Weighted Anderson clusters for a spin-(1, ½, ½) Heisenberg strip with three sites, two squares and one hexagon per cell

Each cell n ∈ ℤ has spins aₙ, bₙ and cₙ of lengths 1, ½ and ½ (ħ = 1), and

H = Σₙ [aₙ·bₙ + aₙ·cₙ + cₙ·aₙ₊₂ + aₙ·bₙ₊₁ + bₙ·aₙ₊₁].

Bound the ground-state energy per cell, e, by sharing each coupling among its copies in a finite cluster, equally and then optimally.

Gaps and percentage ranges come from the printed, rounded bounds, and the ranges are rounded outwards (lower ends down, upper ends up).

If the translates of K add up to H, then e is at least K's lowest level. All bounds are verified and rounded outwards. On the consecutive sites c₁, a₂, b₂, c₂, a₃, b₃ (written c₁…b₃), equal shares give

K = (1/2) (a₂·b₂ + a₃·b₃) + a₂·c₂ + c₁·a₃ + a₂·b₃ + b₂·a₃.

The sectors of K begin at −4.216 for total spin 0 (6 multiplets), −3.430 for 1 (13), −2.104 for 2 (11), −0.093 for 3 (5) and 2.5 for 4 (1). So e ≥ −4.216.

On a₁…a₃, equal shares give

K = (1/2) (a₁·b₁ + a₂·b₂ + a₁·c₁ + a₂·c₂ + b₁·a₂ + b₂·a₃) + c₁·a₃ + a₁·b₂.

The lowest sectors of K begin at −3.255 for total spin 0 (13 multiplets), −3.6945 for 1 (30), −3.103 for 2 (29) and −1.913 for 3 (17). So e ≥ −3.695.

The lowest multiplet has ⟨a₁·b₁⟩ = −0.71 and ⟨a₂·b₂⟩ = −0.49; ⟨a₁·c₁⟩ = −0.50 and ⟨a₂·c₂⟩ = −0.95; ⟨b₁·a₂⟩ = −0.73 and ⟨b₂·a₃⟩ = −0.53. To first order, moving part of a positive coupling to a copy with a higher mean raises the level. Optimizing and rounding gives

K = a₂·b₂ + a₁·c₁ + c₁·a₃ + a₁·b₂ + b₂·a₃.

The lowest sectors of K begin at −2.955 for total spin 0, −3.47102 for 1, −3.47102 for 2 and −3.47102 for 3. So e ≥ −3.472. These shares leave b₁ and c₂ out altogether. This cluster's −3.471 in the table below uses the shares before rounding.

Matrix-product states of bond dimension χ give e ≤ −2.788 (χ = 2), −3.057 (χ = 4), −3.174 (χ = 8), −3.199 (χ = 16), −3.210 (χ = 32) and −3.212 (χ = 48). For 9 of the 15 clusters tried, picked by their results, the table has the lower bound with equal shares, that level's total spin, and the bound with optimized shares. A gap is the distance to −3.212 as a fraction of |e| ≈ 3.212.

cluster | spins | states | equal shares | total spin | gap | optimized | gap | time
c₁…b₃ | 6 | 144 | −4.216 | 0 | 31% | −4.216 | 31% | 0.02 s
a₁…a₃ | 7 | 432 | −3.695 | 1 | 15% | −3.471 | 8.1% | 0.07 s
b₁…c₃ | 8 | 576 | −3.744 | 1 | 17% | −3.718 | 16% | 0.06 s
a₁…b₃ | 8 | 864 | −3.650 | ½ | 14% | −3.470 | 8.0% | 0.1 s
c₁…a₄ | 8 | 864 | −3.633 | ½ | 13% | −3.470 | 8.0% | 0.1 s
a₁…c₃ | 9 | 1728 | −3.657 | 0 | 14% | −3.460 | 7.7% | 0.2 s
a₁…a₄ | 10 | 5184 | −3.506 | 1 | 9.2% | −3.410 | 6.2% | 0.4 s
c₁…a₅ | 11 | 10368 | −3.482 | ½ | 8.4% | −3.383 | 5.3% | 1 s
a₁…b₄ | 11 | 10368 | −3.481 | ½ | 8.4% | −3.386 | 5.4% | 1 s

So −3.383 ≤ e ≤ −3.212. The lower bound comes from the row c₁…a₅, whose shares are listed below. Optimized, a₁…a₃ already beats the −3.481 of eleven spins with equal shares. On a₁…c₃ optimizing gains 0.197. With the rest kept equal, reweighting aₙ·bₙ alone recovers 18% of the unrounded gain; aₙ·cₙ alone, 40%; aₙ·bₙ₊₁ alone, under 0.1%; bₙ·aₙ₊₁ alone, 4% (separate gains need not add up).

On c₁…a₅, the rounded shares below, listed from left to right, prove e ≥ −3.383. At the optimum, some state of the lowest level gives all copies of a term one mean. The means are uncertified.

term | copies' means at equal shares | new shares | common mean at the optimum | trial state
aₙ·bₙ | −0.77, −0.52, −0.53 | 0.03, 0.66, 0.31 | −0.605 | −0.620
aₙ·cₙ | −0.73, −0.58, −0.91 | 0.14, 0.77, 0.09 | −0.733 | −0.681
cₙ·aₙ₊₂ | −0.83, −0.70, −0.85 | 0.39, 0.2, 0.41 | −0.728 | −0.680
aₙ·bₙ₊₁ | −0.77, −0.68 | 0.43, 0.57 | −0.666 | −0.615
bₙ·aₙ₊₁ | −0.62, −0.57, −0.66 | 0.29, 0.46, 0.25 | −0.650 | −0.616

The classical energy is −2.5, so fluctuations deepen it by 28.4 to 35.4%. Linear spin-wave theory gives −3.1681, above [−3.383, −3.212].

With coupling J on bₙ·aₙ₊₁, the cluster a₁…a₃ has these rounded best shares. The upper bounds use χ ≤ 16.

J | equal-share bound | shares of aₙ·bₙ | aₙ·cₙ | bₙ·aₙ₊₁ | e ≥ | e ≤
0.25 | −3.299 | 0, 1 | 1, 0 | 0, 0.25 | −3.054 | −2.804
0.5 | −3.412 | 0, 1 | 1, 0 | 0, 0.5 | −3.174 | −2.920
1.5 | −4.035 | 0, 1 | 1, 0 | 0, 1.5 | −3.827 | −3.531
2 | −4.415 | 0, 1 | 1, 0 | 0, 2 | −4.223 | −3.904